Order of two Bloch levels at Γ in a square lattice with plane group p4gm

A particle in the infinite continuum has H = −∇² + V, with

V = −3 C₁
C₁ = sin 3x sin 2y − sin 2x sin 3y

Lengths are in units of a/2π and energies of (2πħ/a)²/2m, for a square of side a. Reciprocal vectors G = (h, j) have integer entries, and |G|² = h² + j².

At Bloch vector k = (0, 0), sector A is even under (x, y) → (y + π, x + π), and odd under (−x + π, y + π). Sector B is even under (−x + π, y + π), and odd under (x + π, −y + π). Bound their lowest levels, E_A and E_B, and Δ = E_B − E_A.

Bounds are rounded outwards (lower ones down, upper ones up). Percentages, and bounds on Δ for this V, come from the printed numbers.

Term by term V ≥ −(3×2) = −6, and subdividing the cell proves V ≥ v = −5.45.

Sector A has symmetrized waves of kinetic energy 1, 2, 5, …, of which eight are needed.

function | kinetic energy t | mean square
f₁ = cos x − cos y | 1 | 1
f₂ = sin 2x sin 2y | 8 | 1/4
f₃ = sin 3x sin y + sin x sin 3y | 10 | 1/2
f₄ = cos 4x cos y − cos x cos 4y | 17 | 1/2
f₅ = sin 3x sin 3y | 18 | 1/4
f₆ = sin 4x sin 2y + sin 2x sin 4y | 20 | 1/2
f₇ = cos 5x − cos 5y | 25 | 1
f₈ = cos 5x cos 4y − cos 4x cos 5y | 41 | 1/2

C₁f₁ = f₂ − (1/2) f₃ − f₅ + (1/2) f₆
Vf₁ = −3 f₂ + 1.5 f₃ + 3 f₅ − 1.5 f₆
C₁f₂ = (1/4) f₁ + (1/4) f₄ − (1/4) f₇ + (1/4) f₈
Vf₂ = −0.75 f₁ − 0.75 f₄ + 0.75 f₇ − 0.75 f₈

So f₁ has energy θ = 1, and squared couplings (after normalization) w₂ = 3²/4 = 2.25, w₃ = 1.5²/2 = 1.125, w₅ = 3²/4 = 2.25 and w₆ = 1.5²/2 = 1.125. Orthogonal to f₁ and f₂, H ≥ t + v ≥ 2 − 5.45 = −3.45. So E = −3.46 is a lower bound if the Schur complement of H − E on f₁ and f₂ is nonnegative. Each other function lowers that by at most the product of its couplings over t + v − E, which leaves [[a, b], [b, c]], with
a = 4.46 − 1.125/8.01 − 2.25/16.01 − 1.125/18.01 ≥ 4.116
c = 2.865 − 0.28125/15.01 − 0.5625/23.01 − 0.28125/39.01 ≥ 2.814
b = −0.75
As a > 0 and ac ≥ b², E_A ≥ −3.46. From above, f₁ + u f₂ has energy (1 − 1.5 u + 2 u²)/(1 + 0.25 u²), and u = 0.41 gives E_A ≤ 0.70.

Sector B starts at t = 1, 2, 4, …, of which ten are needed.

function | t | mean square
g₁ = sin x | 1 | 1/2
g₂ = cos 2x sin 2y | 8 | 1/4
g₃ = cos x sin 3y | 10 | 1/4
g₄ = sin 4x cos y | 17 | 1/4
g₅ = sin x cos 4y | 17 | 1/4
g₆ = cos 3x sin 3y | 18 | 1/4
g₇ = cos 4x sin 2y | 20 | 1/4
g₈ = sin 5x | 25 | 1/2
g₉ = sin 5x cos 4y | 41 | 1/4
g₁₀ = sin 4x cos 5y | 41 | 1/4

C₁g₁ = (1/2) g₂ − (1/2) g₃ + (1/2) g₆ − (1/2) g₇
Vg₁ = −1.5 g₂ + 1.5 g₃ − 1.5 g₆ + 1.5 g₇
C₁g₂ = (1/4) g₁ − (1/4) g₄ − (1/4) g₅ + (1/4) g₈ − (1/4) g₉ + (1/4) g₁₀
Vg₂ = −0.75 g₁ + 0.75 g₄ + 0.75 g₅ − 0.75 g₈ + 0.75 g₉ − 0.75 g₁₀

Here θ = 1, and w₂ = 1.5²/2 = 1.125, w₃ = 1.5²/2 = 1.125, w₆ = 1.5²/2 = 1.125 and w₇ = 1.5²/2 = 1.125. Keeping g₁ and g₂, with E = −3.46 below 2 − 5.45:
a = 4.46 − 1.125/8.01 − 1.125/16.01 − 1.125/18.01 ≥ 4.186
c = 5.73 − 0.5625/15.01 − 0.5625/23.01 − 0.5625/39.01 ≥ 5.653
b = −0.75
As a > 0 and ac ≥ b², E_B ≥ −3.46. From above, g₁ + u g₂ has energy (1 − 1.5 u + 4 u²)/(1 + 0.5 u²), and u = 0.21 gives E_B ≤ 0.85.

So far −4.16 ≤ Δ ≤ 4.31, which leaves the order open. Now let P project on a sector's n functions of least kinetic energy, listed above or not. Ritz's upper bound ignores the rest. Schur's lower bound keeps the couplings to them, but lowers V to −5.45 among them. Aronszajn's lowers W = V + 5.45 ≥ 0 to WP(PWP)⁻¹PW, and also bounds the second level, which Temple's inequality needs.

sector | n | Ritz (upper) | Schur | Aronszajn | Temple | (upper − best lower)/splitting | time
A | 1 | 1.00 | −3.46 | −3.46 | no bound | 2089% | 4 ms
A | 3 | 1.00 | −0.29 | −0.09 | −18.87 | 511% | 3 ms
A | 7 | 0.58 | 0.30 | 0.32 | −3.67 | 122% | 3 ms
A | 16 | 0.3804 | 0.3756 | 0.3758 | 0.2250 | 2.2% | 4 ms
A | 36 | 0.3762533 | 0.3762512 | 0.3762512 | 0.3760771 | 0.00098% | 7 ms
B | 1 | 1.00 | −3.46 | −3.46 | no bound | 2089% | 3 ms
B | 3 | 1.00 | −1.03 | −0.70 | no bound | 796% | 4 ms
B | 7 | 0.85 | 0.37 | 0.43 | −6.46 | 197% | 4 ms
B | 17 | 0.5938 | 0.5890 | 0.5891 | 0.4183 | 2.2% | 5 ms
B | 40 | 0.58993 | 0.58970 | 0.58970 | 0.57464 | 0.11% | 8 ms
B | 89 | 0.58972456 | 0.58972450 | 0.58972450 | 0.58971678 | 2.8×10⁻⁵% | 18 ms

Hence 0.21347120 ≤ Δ ≤ 0.21347336, and A is lower. Among all the levels at this k (uncertified), E_A is band 2 and E_B is shared by bands 3 and 4.

First-order perturbation theory gives Δ = 0, missing the splitting. Second order gives 1 − 2.25/7 − 1.125/9 − 2.25/17 − 1.125/19 ≈ 0.36201 for A, which is provably too low, by about 6.7% of |Δ|. For B it gives 1 − 1.125/7 − 1.125/9 − 1.125/17 − 1.125/19 ≈ 0.58890, which is provably too low, by about 0.39% of |Δ|.

With λV in place of V, the two unrounded second-order sums predict Δ ≈ 0.2269 λ².

λ | predicted | certified Δ
−1 | 0.227 | [0.213, 0.214]
0.25 | 0.0142 | [0.0141, 0.0142]
0.5 | 0.0567 | [0.0559, 0.0560]
1 | 0.227 | [0.213, 0.214]
2 | 0.908 | [0.531, 0.532]
4 | 3.63 | [0.285, 0.286]